Sharing out the kinetic energy in H₈⁷⁺ as a piece of the triangular lattice

Nuclei 1–8, each of charge 1, are fixed in the xy plane at (0,1), (1,0), (1,2), (2,1), (2,3), (3,0), (3,2) and (4,1), with x in units of 0.5 and y in units of 0.5√3. An electron in ℝ³, at distances r₁, …, r₈ from them, has H = −½Δ − 1/r₁ − … − 1/r₈ in atomic units. How well do fragments of fewer than 8 nuclei bound its ground energy E from below?

Bounds are rounded outwards (lower ones down, upper ones up). Gaps, and the percentages of them closed, come from the printed bounds.

The point group C₂v makes the sites within {1,8}, {2,6} and {3,7} equivalent. The distances are
site | to 1 | to 2 | to 3 | to 4 | to 5 | to 6 | to 7 | to 8
1 | 0 | 1 | 1 | 1 | 2 | 1.73 | 1.73 | 2
2 | 1 | 0 | 1.73 | 1 | 2.65 | 1 | 2 | 1.73
3 | 1 | 1.73 | 0 | 1 | 1 | 2 | 1 | 1.73
4 | 1 | 1 | 1 | 0 | 1.73 | 1 | 1 | 1
5 | 2 | 2.65 | 1 | 1.73 | 0 | 2.65 | 1 | 2

If H is an average of Hamiltonians with charges on fewer sites, E is at least the average of their ground energies, since H's ground state is a trial state for each of these fragments. If each fragment's weight is shared among its images under C₂v, it's enough to match the total charges 2 on {1,8}, 2 on {2,6}, 2 on {3,7}, 1 on {4} and 1 on {5}. Single atoms do best with charge 8 each and the weights 1/4, 1/4, 1/4, 1/8 and 1/8, which gives E ≥ −32. For more sites, a search with linear programs picks weights, and charges in steps of 0.5. Beyond pairs it skips some sets of sites, favouring the most spread out. Pairs are certified in spheroidal coordinates, larger fragments by Birman–Schwinger.

With nearest-neighbour pairs:
−½Δ − 4/r₁ − 4/r₂ (sites 1 apart) ≥ −12.74, weight 1/4
−½Δ − 4/r₁ − 4/r₃ (sites 1 apart) ≥ −12.74, weight 1/4
−½Δ − 4/r₂ − 4/r₄ (sites 1 apart) ≥ −12.74, weight 1/4
−½Δ − 4/r₃ − 4/r₅ (sites 1 apart) ≥ −12.74, weight 1/4
The charges add up: (1/4)(4) + (1/4)(4) = 2 on {1,8}; (1/4)(4) + (1/4)(4) = 2 on {2,6}; (1/4)(4) + (1/4)(4) = 2 on {3,7}; (1/4)(4) = 1 on {4}; (1/4)(4) = 1 on {5}. So E ≥ −(1/4)(12.74) − (1/4)(12.74) − (1/4)(12.74) − (1/4)(12.74) ≥ −12.74.

With all pairs:
−½Δ − 4/r₁ − 4/r₈ (sites 2 apart) ≥ −10.05, weight 1/4
−½Δ − 4/r₂ − 4/r₇ (sites 2 apart) ≥ −10.05, weight 1/2
−½Δ − 4/r₄ − 4/r₅ (sites 1.73 apart) ≥ −10.41, weight 1/4
The charges add up: (1/4)(8) = 2 on {1,8}; (1/2)(4) = 2 on {2,6}; (1/2)(4) = 2 on {3,7}; (1/4)(4) = 1 on {4}; (1/4)(4) = 1 on {5}. So E ≥ −(1/4)(10.05) − (1/2)(10.05) − (1/4)(10.41) ≥ −10.14.

With triples:
−½Δ − 2.5/r₁ − 2.5/r₄ − 3/r₅ (sites 1, 2, 1.73 apart) ≥ −7.94, weight 7/45
−½Δ − 2.5/r₁ − 2.5/r₆ − 2.5/r₇ (sites 1.73, 1.73, 1.73 apart) ≥ −6.53, weight 14/45
−½Δ − 3/r₁ − 3/r₆ − 3/r₇ ≥ −8.42, weight 5/18
−½Δ − 3/r₂ − 2.5/r₃ − 2.5/r₇ (sites 1.73, 2, 1 apart) ≥ −7.94, weight 1/90
−½Δ − 2/r₂ − 2.5/r₄ − 3/r₅ (sites 1, 2.65, 1.73 apart) ≥ −7.06, weight 8/45
−½Δ − 2.5/r₃ − 2.5/r₄ − 2.5/r₇ (sites 1, 1, 1 apart) ≥ −9.33, weight 1/15
The charges add up: (7/45)(2.5) + (14/45)(2.5) + (5/18)(3) = 2 on {1,8}; (14/45)(2.5) + (5/18)(3) + (1/90)(3) + (8/45)(2) = 2 on {2,6}; (14/45)(2.5) + (5/18)(3) + (1/90)(5) + (1/15)(5) = 2 on {3,7}; (7/45)(2.5) + (8/45)(2.5) + (1/15)(2.5) = 1 on {4}; (7/45)(3) + (8/45)(3) = 1 on {5}. So E ≥ −(7/45)(7.94) − (14/45)(6.53) − (5/18)(8.42) − (1/90)(7.94) − (8/45)(7.06) − (1/15)(9.33) ≥ −7.58.

With quadruples:
−½Δ − 2/r₁ − 2/r₄ − 2/r₅ − 2/r₈ (sites 1, 2, 2, 1.73, 1, 2 apart) ≥ −7.25, weight 1/2
−½Δ − 2/r₂ − 2/r₃ − 2/r₆ − 2/r₇ (sites 1.73, 1, 2, 2, 1, 1.73 apart) ≥ −6.92, weight 1/2
The charges add up: (1/2)(4) = 2 on {1,8}; (1/2)(4) = 2 on {2,6}; (1/2)(4) = 2 on {3,7}; (1/2)(2) = 1 on {4}; (1/2)(2) = 1 on {5}. So E ≥ −(1/2)(7.25) − (1/2)(6.92) ≥ −7.09.

All 8 nuclei together, with 11 Sturmian shells each, give −6.6141 ≤ E ≤ −6.6086 in 2.0 s. Gaps are measured from −6.6086.
fragments | site sets tried | lower | gap/(−E) | previous gap closed | added time
atoms | 5 | −32 | 384% | – | –
nearest-neighbour pairs | 8 | −12.74 | 93% | 76% | 0.2 s
all pairs | 16 | −10.14 | 53% | 42% | 0.4 s
triples | 16 | −7.58 | 15% | 72% | 20 s
quadruples | 12 | −7.09 | 7.3% | 50% | 23 s

By weight, the chosen pairs are 1.93 apart, against 1.48 over all 28 pairs. Searching again without one pair and its equivalents takes −10.14 to −10.59 for {4,5}, −10.32 for {1,8} and −10.32 for {2,7}. The pair bound lets each fragment choose its own state, with these uncertified moments:
state | ⟨−½Δ⟩ | ⟨1/r⟩ at 1,8 | ⟨1/r⟩ at 2,6 | ⟨1/r⟩ at 3,7 | ⟨1/r⟩ at 4 | ⟨1/r⟩ at 5
{1,8}, charges 4, 4 | 7.79 | 2.23 | – | – | – | –
{2,7}, charges 4, 4 | 7.79 | – | 2.23 | 2.23 | – | –
{4,5}, charges 4, 4 | 7.59 | – | – | – | 2.25 | 2.25
all 8 | 1.6 | 0.965 | 0.892 | 1.10 | 1.58 | 0.670
On average they pay 7.74 of kinetic energy for 17.9 of attraction, where the real state pays 1.6 for 8.2.

The nuclei repel by at least 21.29, so the −12.74 from nearest-neighbour pairs, unlike the atoms' bound, puts this geometry above −0.5, the energy of hydrogen and 7 distant bare nuclei.